Which operators carry a lower bound: 6 electrons in 6 orbitals of the methaniminium ion with its C–N bond stretched to 2.60 Å

The methaniminium ion (CH₄N⁺, SMILES C=[NH2+]), with its C–N bond stretched from 1.26 to 2.60 Å. Bond lengths in Å: C–H4 1.09. We keep 6 electrons in 6 atom-centred combinations of RHF/cc-pVDZ orbitals, and freeze the other 10. They are 1 = sp(C→H4), 2 = s(H4), 3 = sp(C→N), 4 = p(N→C), 5 = px(N), 6 = px(C).

Let a_p and b_p remove an up and a down electron from orbital p, and E_pq = a_p†a_q + b_p†b_q. Then H = Σ h_pq E_pq + ½ Σ (pq|rs) (E_pq E_rs − δ_qr E_ps) is defined by these rounded integrals, with h_pq = h_qp and (pq|rs) = (qp|rs) = (rs|pq). Any others are set to zero. That can drop small repulsion integrals, apart from their mean field, which we add to h. With that and the rounding, this H is only a model of the active space. Energies are in millihartree.
h11 = −2602, h22 = −2039, h33 = −2605, h44 = −2499, h55 = −2334, h66 = −2398, h12 = −413, h13 = −154, h14 = 6, h23 = −105, h24 = −13, h34 = −46, h56 = 2
(11|11) = 808, (11|22) = 505, (11|33) = 548, (11|44) = 219, (11|55) = 187, (11|66) = 607, (22|22) = 812, (22|33) = 340, (22|44) = 172, (22|55) = 154, (22|66) = 377, (33|33) = 654, (33|44) = 287, (33|55) = 243, (33|66) = 540, (44|44) = 724, (44|55) = 622, (44|66) = 225, (55|55) = 676, (55|66) = 194, (66|66) = 610
(12|12) = 18, (13|13) = 47, (14|14) = 2, (16|16) = 62, (23|23) = 9, (26|26) = 4, (34|34) = 6, (36|36) = 67, (45|45) = 37
(11|12) = 13, (11|13) = 46, (11|14) = 10, (11|24) = −3, (11|34) = −17, (11|56) = −6, (22|12) = 37, (22|13) = 35, (22|14) = 6, (22|23) = −39, (22|24) = −10, (22|34) = −7, (22|56) = −2, (33|12) = −17, (33|13) = 17, (33|14) = −4, (33|23) = 24, (33|34) = −8, (33|56) = −2, (44|12) = −4, (44|13) = −6, (44|23) = 10, (44|34) = −21, (44|56) = −2, (55|12) = −3, (55|13) = −4, (55|23) = 8, (55|34) = −20, (55|56) = −3, (66|12) = −8, (66|13) = 21, (66|14) = 6, (66|23) = 11, (66|34) = −10, (66|56) = −5
(12|13) = 7, (12|23) = −4, (13|14) = −3, (13|23) = −8, (13|34) = −4, (16|26) = 2, (16|36) = 33, (16|46) = 3, (26|36) = 4, (36|45) = 3, (36|46) = 2

E₀ is the lowest energy of this finite-basis H for 6 electrons with total spin 0. ⟨H⟩ is linear in the moments γ_pq = ⟨E_pq⟩ and Γ(pq|rs) = ⟨E_pq E_rs⟩ − δ_qr γ_ps, the spin-free one- and two-electron reduced density matrices (RDMs). As H is real, we can take the state to be real, with γ_pq = γ_qp and Γ(pq|rs) = Γ(rs|pq) = Γ(qp|sr). Minimizing ⟨H⟩ over all values of the moments that meet a chosen set of necessary conditions is a semidefinite program, and gives a lower bound (the variational 2-RDM method, or bootstrap).

Our operators are the excitations E_pq, the triplet excitations M_pq = √6 b_p†a_q, the singlet pairs S_pq = b_q a_p + b_p a_q, the triplet pairs T_pq = √6 a_q a_p, the hole pairs S† and T†, and c_p = √2 a_p and c†. The square roots only clear fractions. Averaging a state over all directions of its spin leaves γ and Γ unchanged, so we always do so, for trial states too. Then γ and Γ determine the averages of our operators' products. Normal ordering gives
⟨M_pq†M_rs⟩ = 3δ_pr γ_qs − Γ(qp|rs) − 2Γ(qs|rp)
⟨S_pq†S_rs⟩ = Γ(pr|qs) + Γ(ps|qr)
For holes, add 2δ_pq w_rs + 2δ_rs w_pq − δ_ps w_rq − δ_rq w_ps to each Γ(pq|rs), where w = δ − γ.

The N-representability conditions that we impose are:
- Sum rules, two for the number of electrons and one for the total spin: R = Σ γ_pp − 6, R_pq = Σ_r Γ(pq|rr) − 5γ_pq and V_pq = Σ_r Γ(pr|rq) + γ_pq are zero.
- Box bounds: 0 ≤ γ_pp ≤ 2, 0 ≤ Γ(pp|qq) ≤ 4, and any other γ is within ±1 and Γ within ±2.
- ⟨A†A⟩ ≥ 0 for each single operator A above.
- The square O†O has ⟨O†O⟩ ≥ 0 for every real combination O of the operators in a chosen basis, so that their moment matrix ⟨A†B⟩ is positive semidefinite. It has a block for each type of operator, and the constant 1 counts as type E. Complete blocks give the P (S, T), Q (S†, T†) and G (E, M) conditions.

This H is small enough to diagonalize, so we do that first. To make a trial state, we take the main kets of the exact lowest state, and optimize and round their amplitudes. This trial state, which we don't normalize, gives an upper bound. In its kets, pq creates the singlet pair a_p†b_q† + a_q†b_p†, and pp creates a_p†b_p†.
ψ = 20|12 34 56⟩ + 19|11 34 56⟩ + 17|11 44 56⟩ + 16|12 44 56⟩ + 14|22 34 56⟩ + 10|22 44 56⟩ + 8|11 34 55⟩ + 7|11 33 55⟩ + 7|12 33 55⟩ + 7|12 34 55⟩ + 7|13 44 56⟩ − 7|14 33 56⟩ + 7|23 44 56⟩ − 7|24 33 56⟩ + 5|11 36 45⟩ + 5|12 36 45⟩ + 5|22 33 55⟩ + 4|11 33 56⟩ + 4|12 33 56⟩ + 4|22 34 55⟩ + 4|22 36 45⟩ + 3|11 44 55⟩ + 3|22 33 56⟩ + 2|12 44 55⟩ − 2|14 33 55⟩ − 2|24 33 55⟩ + |11 24 56⟩ − |14 22 56⟩ + |16 25 34⟩
Its energy is U ≈ −10266.258. The orbitals hold 1.09, 0.81, 0.85, 1.26, 1.07 and 0.93 electrons, each rounded separately. By the gap we mean U minus the lower bound, and by a gain or loss a rise or fall of the lower bound. We also use E₀ to judge our progress and decide when to stop.

We start with all 157 operators in the basis. The bound is then −10301.3, and the gap is 35.0. Adding the T1 and T2 conditions as well, ⟨O†O + OO†⟩ ≥ 0 for every cubic O, would leave 19.23. The question is which of our operators the bound needs, if we let the gap grow to a limit of about 195. Choices are made before rounding, and ties or very near ties are broken arbitrarily. Gains, losses and computed bounds follow from the rounded gaps, so a very small gain or loss shows as zero. Moments, matrix entries, weights and other diagnostics are each rounded from unrounded values, so they can disagree in the last digits, or show as zero when small. Numbers are computed in floating point unless they are called proved. Proved bounds are rounded outwards, and the windows between them come from the printed numbers. By the minimizer we mean the optimal moments, taken near their analytic centre if they aren't unique.

Leaving aside the smallest blocks:
block | operators | gap without it | gap with no other block
E | 37 | 617 | 128.2
M | 36 | 40.4 | 860
S | 21 | 39.2 | 2015
S† | 21 | 46.1 | 1524
T | 15 | 35.7 | 3331
T† | 15 | 35.1 | 3369

The dual solution is a certificate: it writes ⟨H⟩ as the bound plus nonnegative terms, such as weighted squares. A term's slack is its value in ψ, so the slacks add up to the gap and show where the bound, or ψ, falls short. In a tight certificate, an operator's square can therefore have a large weight only if the operator nearly annihilates ψ. A certificate's split into squares isn't unique, so squares that we quote in different places can come from different splits.

These are some of the certificate's main squares:
weight | operator | slack
363 | E44 + 0.88 E55 − 0.22 E43 − 2.16 + … | 16.1
217 | E22 + 0.47 E12 + 0.33 E31 − 1.02 + … | 1.8
89 | E11 + 0.5 E31 − 0.46 E12 − 0.57 + … | 0.7
83 | M22 + 0.65 M66 − 0.64 M21 + 0.56 M12 + … | 1.7
64 | S22 − 0.33 S12 − 0.3 S11 − 0.16 S13 + … | 0.8
37 | S13† + 0.77 S11† + 0.62 S12† + 0.55 S23† + … | 1.0
19 | S44† + 0.86 S34† + 0.67 S33† + 0.41 S12† + … | 0.6
5.6 | M44 − 0.77 M13 + 0.74 M66 + 0.7 M55 + … | 0.3
The operator E11 − 1.2 E12 takes an electron from the antibonding combination of sp(C→H4) and s(H4), φ1 − 1.2φ2 (where φ_p is orbital p), which holds only 0.019 electrons. So its square averages to only 0.065 in ψ, against 1.6 for E11 alone.
The operator M22 − 0.9 M21 takes an electron from the antibonding combination of s(H4) and sp(C→H4), φ2 − 0.9φ1, which holds only 0.020 electrons. So its square averages to only 0.025 in ψ, against 1.7 for M22 alone.
The operator S22 − 0.9 S12 takes an electron from the antibonding combination of s(H4) and sp(C→H4), φ2 − 0.9φ1, which holds only 0.020 electrons. So its square averages to only 0.054 in ψ, against 0.48 for S22 alone.

Losses from leaving out sum rules instead: the R_pp → 0.0; the other R_pq → 0.0; the spin rules → 3.1; all but R → 3.4.

We first remove the whole of blocks T, T†, c and c†, which leaves a gap of 35.8. We then try removing each operator in turn, and drop E53, E54, E64, E66, M11, M14, M15, M16, M25, M26, M35, M36, M45, M46, M51, M52, M53, M54, M61, M62, M63, M64, M65, S35, S45, S55, S56 and S56†, which add little. That leaves a gap of 36.7. From here we remove one operator at a time. Removing an operator is like adding an infinite ε to its diagonal entry in the moment matrix. As ε grows, the bound falls at the rate Z, the operator's diagonal entry in the certificate's Gram matrix. But Z shrinks as other operators take over, at first over the range r = −Z/(dZ/dε). So Zr is a rough guide to the loss. It is usually too low, and far too low if the others can't take over fully. One extra solve gives Z and r for every operator, from the interior-point solver's Hessian on the central path at a barrier weight of gap/200. The first time, we try every removal by solving again. After that we try the four with the least Zr, five at random, and those that lost least when last tried. We take the one that loses least, and the tables show it with a random sample of the others that we tried.

Next we remove these, with the gap after each: S44 → 36.8; E35 → 36.8; S24 → 36.9; S14 → 37.0; S13 → 37.1; M42 → 37.2; M24 → 37.5; S25 → 37.7; S15 → 37.8; S46 → 38.0; E25 → 38.3; E15 → 38.4; S15† → 38.6; S26† → 38.6; S16† → 38.6; S22† → 38.9; S16 → 39.2; S26 → 39.3; S36 → 39.3; M41 → 39.7; S23 → 40.3; S25† → 41.1; S14† → 41.9.

With 64 operators left, the gap is 41.9. We try 12 removals, and show 9.
operator | Z | r | Zr | loss
E51 | 12 | 0.13 | 1.6 | 1.0
E52 | 24 | 0.087 | 2.1 | 1.2
M31 | 6.0 | 0.15 | 0.90 | 1.1
M32 | 7.2 | 0.094 | 0.68 | 0.5
M55 | 48 | 0.10 | 4.8 | 5.0
S24† | 2.4 | 0.19 | 0.46 | 0.4
S34† | 13 | 0.71 | 9.2 | 7.3
S46† | 1.1 | 0.44 | 0.48 | 1.4
S66† | 2.8 | 1.7 | 4.8 | 8.1
We remove S24†, which puts a singlet pair into s(H4) and p(N→C).
The new minimizer has Γ(26|46) = −0.24 (0.00 in ψ; coefficient 0 in ⟨H⟩) and γ55 = 1.18 (1.07 in ψ). For A = S24†, B = S55†, C = S23† and D = S66†,
⟨A†A⟩ = 2 − γ22 − γ44 + Γ(22|44) + Γ(24|42) = 0.46
⟨A†B⟩ = 2Γ(25|45) = −0.16, ⟨B†B⟩ = 4 − 4γ55 + 2Γ(55|55) = 0.02
⟨A†C⟩ = −γ34 + Γ(22|34) + Γ(23|42) = −0.44, ⟨B†C⟩ = 2Γ(25|35) = 0.02, ⟨C†C⟩ = 2 − γ22 − γ33 + Γ(22|33) + Γ(23|32) = 0.71
⟨A†D⟩ = 2Γ(26|46) = −0.48, ⟨B†D⟩ = 2Γ(56|56) = −0.04, ⟨C†D⟩ = 2Γ(26|36) = −0.02, ⟨D†D⟩ = 4 − 4γ66 + 2Γ(66|66) = 0.95
So O = A + B + 0.5C + 0.5D has ⟨O†O⟩ = −0.38, against 0.24 in ψ.

Next we remove these, with the gap after each: M32 → 42.8; S34 → 43.8.

With 61 operators left, the gap is 43.8. We try 13 removals, and show 6.
operator | Z | r | Zr | loss
E43 | 22 | 2.2 | 48 | 70.7
E51 | 14 | 0.15 | 2.1 | 1.4
E52 | 30 | 0.10 | 3.0 | 1.6
S11 | 27 | 0.032 | 0.86 | 1.0
S22 | 36 | 0.022 | 0.79 | 0.9
S36† | 3.0 | 0.22 | 0.66 | 3.5
We remove S22, which takes a singlet pair from s(H4). That makes E22 matter more: its loss rises from 99.1 to 150.2.
The new minimizer has Γ(26|26) = −0.093 (0.00 in ψ; coefficient 4 in ⟨H⟩, counting every term with this moment), Γ(11|11) = 0.51, Γ(12|12) = 0.32, Γ(16|16) = −0.02, Γ(22|22) = 0.20 and Γ(66|66) = 0.04. For O = S22 + 0.9 S66 − 0.5 S11,
⟨O†O⟩ = 2Γ(22|22) + 1.62Γ(66|66) + 0.5Γ(11|11) + 3.6Γ(26|26) − 2Γ(12|12) − 1.8Γ(16|16) = 0.40 + 0.06 + 0.26 − 0.33 − 0.64 + 0.04 = −0.21, against 0.042 in ψ.

With 60 operators left, the gap is 44.7. We try 12 removals, and show 8.
operator | Z | r | Zr | loss
E23 | 14 | 0.29 | 4.1 | 30.4
E51 | 15 | 0.17 | 2.6 | 1.8
S11 | 26 | 0.039 | 1.0 | 1.8
S12 | 24 | 0.038 | 0.91 | 1.3
S12† | 16 | 0.26 | 4.2 | 6.8
S35† | 4.0 | 0.82 | 3.3 | 7.5
S36† | 3.0 | 0.22 | 0.66 | 3.5
S46† | 1.3 | 0.41 | 0.53 | 1.7
We remove S12, which takes a singlet pair from sp(C→H4) and s(H4).
The new minimizer has Γ(16|16) = −0.06 (0.00 in ψ; coefficient 62 in ⟨H⟩) and Γ(36|36) = −0.10 (0.00 in ψ; coefficient 67 in ⟨H⟩). For A = S66, B = S11, C = S12 and D = S33,
⟨A†A⟩ = 2Γ(66|66) = 0.11
⟨A†B⟩ = 2Γ(16|16) = −0.12, ⟨B†B⟩ = 2Γ(11|11) = 1.00
⟨A†C⟩ = 2Γ(16|26) = 0.01, ⟨B†C⟩ = 2Γ(11|12) = 1.02, ⟨C†C⟩ = Γ(11|22) + Γ(12|21) = 1.04
⟨A†D⟩ = 2Γ(36|36) = −0.20, ⟨B†D⟩ = 2Γ(13|13) = −0.08, ⟨C†D⟩ = 2Γ(13|23) = 0.04, ⟨D†D⟩ = 2Γ(33|33) = 0.45
So O = A + 0.9B − 0.8C + 0.5D has ⟨O†O⟩ = −0.31, against 0.094 in ψ.

Next we remove these, with the gap after each: S11 → 46.5; S46† → 48.2; S23† → 50.7.

With 56 operators left, the gap is 50.7. We try 12 removals, and show 9.
operator | Z | r | Zr | loss
E13 | 20 | 0.14 | 2.8 | 7.6
E16 | 24 | 0.41 | 10 | 36.3
E22 | 373 | 0.13 | 48 | 150.0
E46 | 8.5 | 0.67 | 5.7 | 30.3
E65 | 0.81 | 1.6 | 1.3 | 8.0
M31 | 4.1 | 0.53 | 2.2 | 3.2
M43 | 3.2 | 0.35 | 1.1 | 4.6
S13† | 18 | 0.28 | 5.0 | 7.8
S36† | 1.6 | 0.45 | 0.72 | 2.6
We remove S36†, which puts a singlet pair into sp(C→N) and px(C).
The new minimizer has Γ(34|65) = −0.39 (0.12 in ψ; coefficient 0 in ⟨H⟩). For A = S45†, B = S36† and C = S35†,
⟨A†A⟩ = 2 − γ44 − γ55 + Γ(44|55) + Γ(45|54) = 0.06
⟨A†B⟩ = Γ(34|65) + Γ(35|64) = −0.22, ⟨B†B⟩ = 2 − γ33 − γ66 + Γ(33|66) + Γ(36|63) = 0.34
⟨A†C⟩ = −γ34 + Γ(34|55) + Γ(35|54) = −0.22, ⟨B†C⟩ = −γ56 + Γ(33|56) + Γ(35|63) = −0.29, ⟨C†C⟩ = 2 − γ33 − γ55 + Γ(33|55) + Γ(35|53) = 0.75
So O = A + 0.7B + 0.4C has ⟨O†O⟩ = −0.30, against 0.20 in ψ.

Next we remove M34, which leaves a gap of 53.8.

With 54 operators left, the gap is 53.8. We try 10 removals, and show 6.
operator | Z | r | Zr | loss
E21 | 49 | 0.29 | 14 | 28.6
E55 | 310 | 1.9 | 589 | 789
E65 | 1.2 | 0.94 | 1.1 | 6.1
M23 | 4.9 | 0.32 | 1.6 | 2.0
M43 | 2.5 | 0.34 | 0.85 | 2.6
M56 | 7.3 | 0.19 | 1.4 | 1.9
We remove M56, which moves an electron from px(C) to px(N) and flips its spin.
The new minimizer has Γ(34|56) = 1.06 (0.45 in ψ; coefficient 0 in ⟨H⟩), γ66 = 0.77 (0.93 in ψ), γ33 = 0.93, Γ(33|44) = 0.90, Γ(34|43) = 0.49, Γ(36|54) = −0.11, Γ(55|66) = 0.76 and Γ(56|65) = 0.76. For O = M56 + 0.8 M43,
⟨O†O⟩ = [3γ66 − 2Γ(55|66) − Γ(56|65)] + 0.64[3γ33 − 2Γ(33|44) − Γ(34|43)] − 1.6[Γ(34|56) + 2Γ(36|54)] = 0.03 + 0.32 − 1.34 = −0.99, against 0.21 in ψ.

Next we remove M23, which leaves a gap of 57.2.

With 52 operators left, the gap is 57.2. We try 9 removals, and show 8.
operator | Z | r | Zr | loss
E14 | 16 | 0.23 | 3.7 | 10.5
E45 | 3.2 | 0.74 | 2.4 | 21.9
E51 | 17 | 0.23 | 3.9 | 2.9
E52 | 37 | 0.15 | 5.6 | 2.9
M13 | 0.62 | 0.77 | 0.48 | 0.5
M43 | 2.9 | 0.28 | 0.81 | 1.5
M55 | 47 | 0.21 | 10 | 10.7
S33 | 2.8 | 0.83 | 2.3 | 3.8
We remove M13, which moves an electron from sp(C→N) to sp(C→H4) and flips its spin.

Next we remove these, with the gap after each: M43 → 59.2; E51 → 62.2; E52 → 62.2.

With 48 operators left, the gap is 62.2. We try 11 removals, and show 7.
operator | Z | r | Zr | loss
E11 | 123 | 0.073 | 9.0 | 82.6
E24 | 13 | 0.30 | 3.9 | 8.3
E33 | 46 | 0.20 | 9.2 | 116.6
E55 | 320 | 1.8 | 576 | 881
M44 | 39 | 0.21 | 8.2 | 8.0
S33 | 3.1 | 0.79 | 2.4 | 3.9
S66 | 17 | 0.24 | 4.1 | 3.9
We remove S33, which takes a singlet pair from sp(C→N).
The new minimizer has Γ(36|36) = −0.26 (0.00 in ψ; coefficient 67 in ⟨H⟩), Γ(33|33) = 0.23 and Γ(66|66) = 0. For O = S66 + 0.6 S33,
⟨O†O⟩ = 2Γ(66|66) + 0.72Γ(33|33) + 2.4Γ(36|36) = 0.00 + 0.17 − 0.62 = −0.45, against 0.13 in ψ.

Next we remove these, with the gap after each: S66 → 66.1; M31 → 71.4.

With 45 operators left, the gap is 71.4. We try 16 removals, and show 7.
operator | Z | r | Zr | loss
E14 | 25 | 0.62 | 16 | 22.4
E24 | 18 | 0.63 | 11 | 18.2
M12 | 28 | 0.14 | 3.9 | 18.3
M44 | 34 | 0.26 | 8.8 | 12.0
M55 | 46 | 0.35 | 16 | 12.3
S13† | 11 | 0.51 | 5.6 | 8.3
S66† | 4.5 | 1.6 | 7.2 | 16.4
We remove S13†, which puts a singlet pair into sp(C→H4) and sp(C→N). That makes E11 matter more: its loss rises from 110.2 to 225.
The new minimizer has Γ(14|34) = 0.12 (−0.03 in ψ; coefficient 0 in ⟨H⟩) and Γ(34|44) = 0.42 (0.57 in ψ; coefficient −42 in ⟨H⟩). For A = S44†, B = S13†, C = S34† and D = S66†,
⟨A†A⟩ = 4 − 4γ44 + 2Γ(44|44) = 0.24
⟨A†B⟩ = 2Γ(14|34) = 0.24, ⟨B†B⟩ = 2 − γ11 − γ33 + Γ(11|33) + Γ(13|31) = 0.49
⟨A†C⟩ = −2γ34 + 2Γ(34|44) = −0.42, ⟨B†C⟩ = −γ14 + Γ(13|34) + Γ(14|33) = 0.25, ⟨C†C⟩ = 2 − γ33 − γ44 + Γ(33|44) + Γ(34|43) = 1.11
⟨A†D⟩ = 2Γ(46|46) = −0.03, ⟨B†D⟩ = 2Γ(16|36) = −0.17, ⟨C†D⟩ = 2Γ(36|46) = 0.54, ⟨D†D⟩ = 4 − 4γ66 + 2Γ(66|66) = 1.10
So O = A − 0.7B + 0.6C − 0.3D has ⟨O†O⟩ = −0.32, against 0.30 in ψ.

With 44 operators left, the gap is 79.7. We try 11 removals, and show 7.
operator | Z | r | Zr | loss
E13 | 32 | 0.73 | 23 | 73.9
E16 | 35 | 0.50 | 18 | 74.8
E45 | 2.1 | 0.90 | 1.9 | 22.6
M12 | 30 | 0.20 | 6.0 | 19.3
M22 | 82 | 0.53 | 43 | 22.9
M44 | 36 | 0.26 | 9.4 | 12.5
S12† | 9.3 | 0.50 | 4.7 | 9.1
We remove S12†, which puts a singlet pair into sp(C→H4) and s(H4).
The new minimizer has Γ(16|16) = −0.29 (0.00 in ψ; coefficient 62 in ⟨H⟩) and Γ(16|26) = −0.17 (0.00 in ψ; coefficient 4 in ⟨H⟩). For A = S11†, B = S12† and C = S66†,
⟨A†A⟩ = 4 − 4γ11 + 2Γ(11|11) = 0.73
⟨A†B⟩ = −2γ12 + 2Γ(11|12) = −0.79, ⟨B†B⟩ = 2 − γ11 − γ22 + Γ(11|22) + Γ(12|21) = 1.16
⟨A†C⟩ = 2Γ(16|16) = −0.57, ⟨B†C⟩ = 2Γ(16|26) = −0.34, ⟨C†C⟩ = 4 − 4γ66 + 2Γ(66|66) = 1.05
So O = A + 0.7B + 0.6C has ⟨O†O⟩ = −0.40, against 0.23 in ψ.

Next we remove these, with the gap after each: S11† → 91.5; S66† → 94.3.

With 41 operators left, the gap is 94.3. We try 11 removals, and show 7.
operator | Z | r | Zr | loss
E11 | 179 | 0.13 | 23 | 261
E32 | 57 | 0.39 | 22 | 59.7
E56 | 2.8 | 1.6 | 4.5 | 14.5
E62 | 24 | 0.54 | 13 | 22.5
E65 | 2.4 | 2.3 | 5.5 | 17.2
M33 | 27 | 0.23 | 6.2 | 8.4
M55 | 40 | 0.29 | 12 | 8.6
We remove M33, which flips the spin in sp(C→N).
The new minimizer has Γ(55|55) = 0.45 (0.15 in ψ) and γ66 = 0.74 (0.93 in ψ). For A = M55, B = M66, C = M44 and D = M33,
⟨A†A⟩ = 3γ55 − 3Γ(55|55) = 2.306
⟨A†B⟩ = −Γ(55|66) − 2Γ(56|65) = −2.232, ⟨B†B⟩ = 3γ66 − 3Γ(66|66) = 2.234
⟨A†C⟩ = −Γ(44|55) − 2Γ(45|54) = −0.013, ⟨B†C⟩ = −Γ(44|66) − 2Γ(46|64) = −0.371, ⟨C†C⟩ = 3γ44 − 3Γ(44|44) = 2.00
⟨A†D⟩ = −Γ(33|55) − 2Γ(35|53) = −0.66, ⟨B†D⟩ = −Γ(33|66) − 2Γ(36|63) = 0.63, ⟨C†D⟩ = −Γ(33|44) − 2Γ(34|43) = −1.48, ⟨D†D⟩ = 3γ33 − 3Γ(33|33) = 2.18
So O = A + B + 0.4C + 0.3D has ⟨O†O⟩ = −0.088, against 0.19 in ψ.

With 40 operators left, the gap is 102.7. We try 10 removals, and show 9.
operator | Z | r | Zr | loss
E33 | 68 | 0.43 | 29 | 187.4
E45 | 1.7 | 0.91 | 1.5 | 22.7
E65 | 2.3 | 2.3 | 5.3 | 18.3
M12 | 10 | 0.60 | 6.0 | 11.9
M44 | 0.56 | 1.2 | 0.67 | 0.8
M55 | 6.4 | 0.50 | 3.2 | 2.5
M66 | 6.5 | 0.38 | 2.5 | 1.6
S34† | 8.7 | 1.1 | 10 | 15.1
S35† | 5.5 | 0.93 | 5.1 | 9.5
We remove M44, which flips the spin in p(N→C).
The new minimizer has Γ(55|55) = 0.49 (0.15 in ψ) and γ66 = 0.74 (0.93 in ψ). For A = M55, B = M66 and C = M44,
⟨A†A⟩ = 3γ55 − 3Γ(55|55) = 2.24
⟨A†B⟩ = −Γ(55|66) − 2Γ(56|65) = −2.231, ⟨B†B⟩ = 3γ66 − 3Γ(66|66) = 2.23
⟨A†C⟩ = −Γ(44|55) − 2Γ(45|54) = −0.04, ⟨B†C⟩ = −Γ(44|66) − 2Γ(46|64) = −0.40, ⟨C†C⟩ = 3γ44 − 3Γ(44|44) = 1.99
So O = A + B + 0.2C has ⟨O†O⟩ = −0.088, against 0.32 in ψ.

Next we remove these, with the gap after each: M66 → 104.4; M55 → 107.3.

With 37 operators left, the gap is 107.3. We try 9 removals, and show 6.
operator | Z | r | Zr | loss
E31 | 74 | 2.2 | 163 | 229
E33 | 66 | 0.38 | 25 | 201
E46 | 6.9 | 0.68 | 4.7 | 42.5
E56 | 2.8 | 1.7 | 4.8 | 16.1
M21 | 38 | 0.45 | 17 | 11.4
S35† | 5.6 | 0.91 | 5.1 | 9.3
We remove S35†, which puts a singlet pair into sp(C→N) and px(N).
The new minimizer has Γ(35|54) = −1.08 (−0.32 in ψ; coefficient 0 in ⟨H⟩). For A = S45† and B = S35†,
⟨A†A⟩ = 2 − γ44 − γ55 + Γ(44|55) + Γ(45|54) = 0
⟨A†B⟩ = −γ34 + Γ(34|55) + Γ(35|54) = −1.03, ⟨B†B⟩ = 2 − γ33 − γ55 + Γ(33|55) + Γ(35|53) = 0.64
So O = A + 0.7B has ⟨O†O⟩ = −1.1, against 0.17 in ψ.

Next we remove these, with the gap after each: S45† → 116.6; M12 → 125.8; M21 → 127.1; M22 → 127.1; S34† → 136.9.

With 31 operators left, the gap is 136.9. We try 9 removals, and show 8.
operator | Z | r | Zr | loss
E11 | 83 | 0.60 | 50 | 297
E32 | 55 | 1.2 | 66 | 72.7
E45 | 2.1 | 0.73 | 1.5 | 22.9
E46 | 4.5 | 0.65 | 2.9 | 37.0
E56 | 2.7 | 1.6 | 4.3 | 15.2
E61 | 39 | 1.6 | 62 | 142.3
E65 | 2.3 | 2.3 | 5.3 | 17.9
S33† | 6.1 | 0.62 | 3.8 | 4.1
We remove S33†, which puts a singlet pair into sp(C→N).

Next we remove E56, which leaves a gap of 156.6.

With 29 operators left, the gap is 156.6. We try 8 removals, and show 6.
operator | Z | r | Zr | loss
E24 | 17 | 0.73 | 12 | 22.2
E31 | 76 | 2.0 | 152 | 212
E42 | 33 | 0.72 | 24 | 24.9
E46 | 4.5 | 0.66 | 3.0 | 36.6
E65 | 2.2 | 1.3 | 2.9 | 17.8
S44† | 7.8 | 0.86 | 6.7 | 73.5
We remove E65, which moves an electron from px(N) to px(C).

Every removal that we try now would take the gap past our limit, so we stop. A check of all the removals shows that the cheapest, of E24, would raise it to 196.6. We end with these 28 operators, for which the bound is −10440.7 and the gap is 174.4:
Block E: all but E15, E25, E35, E51, E52, E53, E54, E56, E64, E65 and E66
Block S†: S44†, S55†

Losses don't add. Two operators that can stand in for each other lose more together than the sum, and two that need each other lose less. We try a random 40 of the 337 pairs that share an orbital or a block. These are the three that lose most relative to the sum, the two that lose least, and three more at random:
A | B | without A | without B | without both
E12 | E22 | 276 | 576 | 728
E12 | E31 | 276 | 214 | 571
E21 | E45 | 233 | 23.1 | 256
E23 | E41 | 121.1 | 29.5 | 171
E24 | E62 | 22.2 | 30.1 | 58.9
E32 | E33 | 74.5 | 184 | 252
E32 | E62 | 74.5 | 30.1 | 100.9
E36 | E45 | 198 | 23.1 | 205

For comparison, a greedy search upwards from an empty basis picks these, with the gap after each: E22 and E23 → 3485; E13, E21, E31 and E33 → 2994; E44 → 2815; E11 → 2584; E55 → 2046; the constant → 1742; E12 → 1438; E16, E36 and E63 → 1055; E14 → 927; E43 → 806; E34 → 688; E61 → 579; E32 → 498; E24 → 447; E26 → 400; E62 → 360; E46 → 323; S44† and S55† → 251.8; E41 → 221.6; E42 → 197.5; E54 → 174.4.

The sum-of-squares certificate for the conditions that we chose, rounded to rational numbers and verified in exact arithmetic, proves E₀ ≥ −10440.7. These are some of its main squares:
weight | operator | slack
372 | E44 + 0.91 E55 − 0.19 E11 − 2.14 + … | 29
300 | E22 + 0.43 E12 − 0.28 E21 − 0.62 + … | 16
86 | E33 − 0.63 E11 − 0.27 E21 − 0.33 + … | 10
70 | E31 − 0.59 E32 + 0.44 E13 − 0.8 + … | 4
55 | E16 + 0.56 E61 + 0.48 E26 + 0.4 E63 + … | 16
52 | E21 + 0.97 E12 + 0.3 E32 − 1.87 + … | 9
The operator E31 − 1.2 E32 takes an electron from the antibonding combination of sp(C→H4) and s(H4), φ1 − 1.2φ2, which holds only 0.019 electrons. So its square averages to only 0.032 in ψ, against 0.69 for E31 alone.

With the trial state, we have proved −10440.7 ≤ E₀ ≤ −10266.2, a window of 174.5. Our earlier diagonalization gave E₀ ≈ −10275.0, so the lower bound is off by 165.7 and the upper by 8.8.